Ternary alloy on the chain: how to share the energy among clusters

The infinite chain has a site at every integer x, and R is the distance between two sites. Each site holds an atom X, Y or Z. An X or Y has the energy −μ, and a pair of them has V, labelled by its symmetry class and species. Z has no energy.

class | R² | example | pairs per site
1 | 1 | 0 to 1 | 1
2 | 4 | 0 to 2 | 1

Bound the ground-state energy per site, E₀, for (V₁_XX, V₁_YY, V₁_XY, V₂_XX, V₂_YY, V₂_XY, μ_X, μ_Y) = (8, 3, 1, 1, 1, −1, 6, 3), (3, 1, 1, −1, 1, 1, 2, 3) and (4, 3, 4, 1, 1, −1, 1, 4).

With θ and P the fractions of sites and of ordered pairs that hold those species, the energy per site is E = V₁_XX P₁_XX + V₁_YY P₁_YY + 2V₁_XY P₁_XY + V₂_XX P₂_XX + V₂_YY P₂_YY + 2V₂_XY P₂_XY − μ_X θ_X − μ_Y θ_Y. If a cluster's energy ε averages to E over its symmetry images, then E₀ ≥ min ε. Equal shares divide each coefficient by the number of such terms in the cluster. Optimized shares, from a linear program, move weight between terms that are congruent under the lattice's symmetries. Consistent marginals also allow differences of congruent products that are not in H, which average to zero too. Every bound is checked exactly on all states. The clusters need not be nested, and a site's letter also stands for its value.

sites | cluster | terms in θ_X, θ_Y, P₁_XX, P₁_YY, P₁_XY, P₂_XX, P₂_YY, P₂_XY | states up to symmetry
3 | a at 0, b at 1, c at 2 | 3, 3, 2, 2, 4, 1, 1, 2 | 18
4 | a at −1, b at 0, c at 1, d at 2 | 4, 4, 3, 3, 6, 2, 2, 4 | 45
5 | a at −1, b at 0, c at 1, d at 2, e at 3 | 5, 5, 4, 4, 8, 3, 3, 6 | 135
7 | a at −2, b at −1, c at 0, d at 1, e at 2, f at 3, g at 4 | 7, 7, 6, 6, 12, 5, 5, 10 | 1134

The 3-site cluster can be checked by hand. The table below lists its states up to symmetry, with their sums of the terms in θ_X, θ_Y, P₁_XX, P₁_YY, P₁_XY, P₂_XX, P₂_YY, P₂_XY, and their energies.
For (8, 3, 1, 1, 1, −1, 6, 3), equal shares for (θ_X, θ_Y, P₁_XX, P₁_YY, P₁_XY, P₂_XX, P₂_YY, P₂_XY) are (−2, −1, 4, 3/2, 1/2, 1, 1, −1), which gives ε₁ ≥ −4. Adding (1/2)(aˣ + cˣ) − bˣ + (1/2)(aʸ + cʸ) − bʸ (aˣ is 1 if a holds X, and otherwise 0), which averages to 0, gives ε₁′ ≥ −3.
For (3, 1, 1, −1, 1, 1, 2, 3), equal shares are (−2/3, −1, 3/2, 1/2, 1/2, −1, 1, 1), which gives ε₂ ≥ −7/3. Adding (7/24)(aˣ + cˣ) − (7/12)bˣ, which averages to 0, gives ε₂′ ≥ −7/4.
For (4, 3, 4, 1, 1, −1, 1, 4), equal shares are (−1/3, −4/3, 2, 3/2, 2, 1, 1, −1), which gives ε₃ ≥ −8/3. Adding (17/24)(aˣ + cˣ) − (17/12)bˣ + (5/24)(aʸ + cʸ) − (5/12)bʸ, which averages to 0, gives ε₃′ ≥ −7/4.

abc | sums of its terms | 2ε₁ | 2ε₁′ | 6ε₂ | 8ε₂′ | 6ε₃ | 8ε₃′
ZZZ | 0, 0, 0, 0, 0, 0, 0, 0 | 0 | 0 | 0 | 0 | 0 | 0
ZZX | 1, 0, 0, 0, 0, 0, 0, 0 | −4 | −3 | −4 | −3 | −2 | 3
ZZY | 0, 1, 0, 0, 0, 0, 0, 0 | −2 | −1 | −6 | −8 | −8 | −9
ZXZ | 1, 0, 0, 0, 0, 0, 0, 0 | −4 | −6 | −4 | −10 | −2 | −14
ZXX | 2, 0, 1, 0, 0, 0, 0, 0 | 0 | −1 | 1 | −1 | 8 | 5
ZXY | 1, 1, 0, 0, 1, 0, 0, 0 | −5 | −6 | −7 | −14 | 2 | −7
ZYZ | 0, 1, 0, 0, 0, 0, 0, 0 | −2 | −4 | −6 | −8 | −8 | −14
ZYX | 1, 1, 0, 0, 1, 0, 0, 0 | −5 | −6 | −7 | −7 | 2 | 5
ZYY | 0, 2, 0, 1, 0, 0, 0, 0 | −1 | −2 | −9 | −12 | −7 | −11
XZX | 2, 0, 0, 0, 0, 1, 0, 0 | −6 | −4 | −14 | −14 | 2 | 14
XZY | 1, 1, 0, 0, 0, 0, 0, 1 | −8 | −6 | −4 | −3 | −16 | −14
XXX | 3, 0, 2, 0, 0, 1, 0, 0 | 6 | 6 | 0 | 0 | 24 | 32
XXY | 2, 1, 1, 0, 1, 0, 0, 1 | −3 | −3 | 4 | 3 | 6 | 4
XYX | 2, 1, 0, 0, 2, 1, 0, 0 | −6 | −6 | −14 | −14 | 18 | 32
XYY | 1, 2, 0, 1, 1, 0, 0, 1 | −6 | −6 | −4 | −3 | −3 | 0
YZY | 0, 2, 0, 0, 0, 0, 1, 0 | −2 | 0 | −6 | −8 | −10 | −10
YXY | 1, 2, 0, 0, 2, 0, 1, 0 | −4 | −4 | −4 | −10 | 12 | 8
YYY | 0, 3, 0, 2, 0, 0, 1, 0 | 2 | 2 | −6 | −8 | 0 | 0

For (8, 3, 1, 1, 1, −1, 6, 3), take species Y where x ≡ 0 mod 3; species X for 2; otherwise species Z (3-site cell). Its moments (θ_X, θ_Y, P₁_XX, P₁_YY, P₁_XY, P₂_XX, P₂_YY, P₂_XY) are (1/3, 1/3, 0, 0, 1/6, 0, 0, 1/6), so E₀ ≤ −3. The table gives a lowest state of each cluster under equal shares, and its lower bounds. Gaps, in brackets, are relative to the ordering energy (a uniformly random configuration’s energy minus this one’s), −14/9 + 3 = 13/9. Consistent marginals gain nothing over optimized shares on these clusters.

sites | lowest state | equal | optimized
3 | XZY | −4 (69%) | −3
4 | XZYX | −47/12 (63%) | −3
5 | XZYZX | −11/3 (46%) | −3
7 | XZYXZYX | −367/105 (34%) | −3

So E₀ = −3. On 3 sites equal shares pick XZY, which, averaged over the cluster's symmetries, gives ⟨bʸ⟩ = 0 but ⟨aʸ⟩ = 1/2, although these are congruent.

For (3, 1, 1, −1, 1, 1, 2, 3), take species Y where x ≡ 0 mod 4; species Z for 2; otherwise species X (4-site cell). Its moments are (1/2, 1/4, 0, 0, 1/4, 1/2, 0, 0), so E₀ ≤ −7/4. Gaps, in brackets, are relative to the ordering energy, −7/9 + 7/4 = 35/36. Consistent marginals gain nothing over optimized shares on these clusters.

sites | lowest state | equal | optimized
3 | XZX | −7/3 (60%) | −7/4
4 | XZXY | −23/12 (17%) | −7/4
5 | XZXYX | −59/30 (22%) | −7/4
7 | XYXZXYX | −29/15 (19%) | −7/4

So E₀ = −7/4. On 3 sites equal shares pick XZX, which gives ⟨bˣ⟩ = 0 but ⟨aˣ⟩ = 1.

For (4, 3, 4, 1, 1, −1, 1, 4), take species Y where x ≡ 0 mod 4; species X for 2; otherwise species Z (4-site cell). Its moments are (1/4, 1/4, 0, 0, 0, 0, 0, 1/4), so E₀ ≤ −7/4. Gaps, in brackets, are relative to the ordering energy, 7/4. Consistent marginals gain nothing over optimized shares on these clusters.

sites | lowest state | equal | optimized
3 | XZY | −8/3 (52%) | −7/4
4 | YZZY | −2 (14%) | −7/4
5 | YZXZY | −37/15 (41%) | −7/4
7 | YZXZYZY | −72/35 (18%) | −7/4

So E₀ = −7/4.

The linear programs for the two largest clusters took 0.07 s on 5 sites and 0.8 s on 7 sites.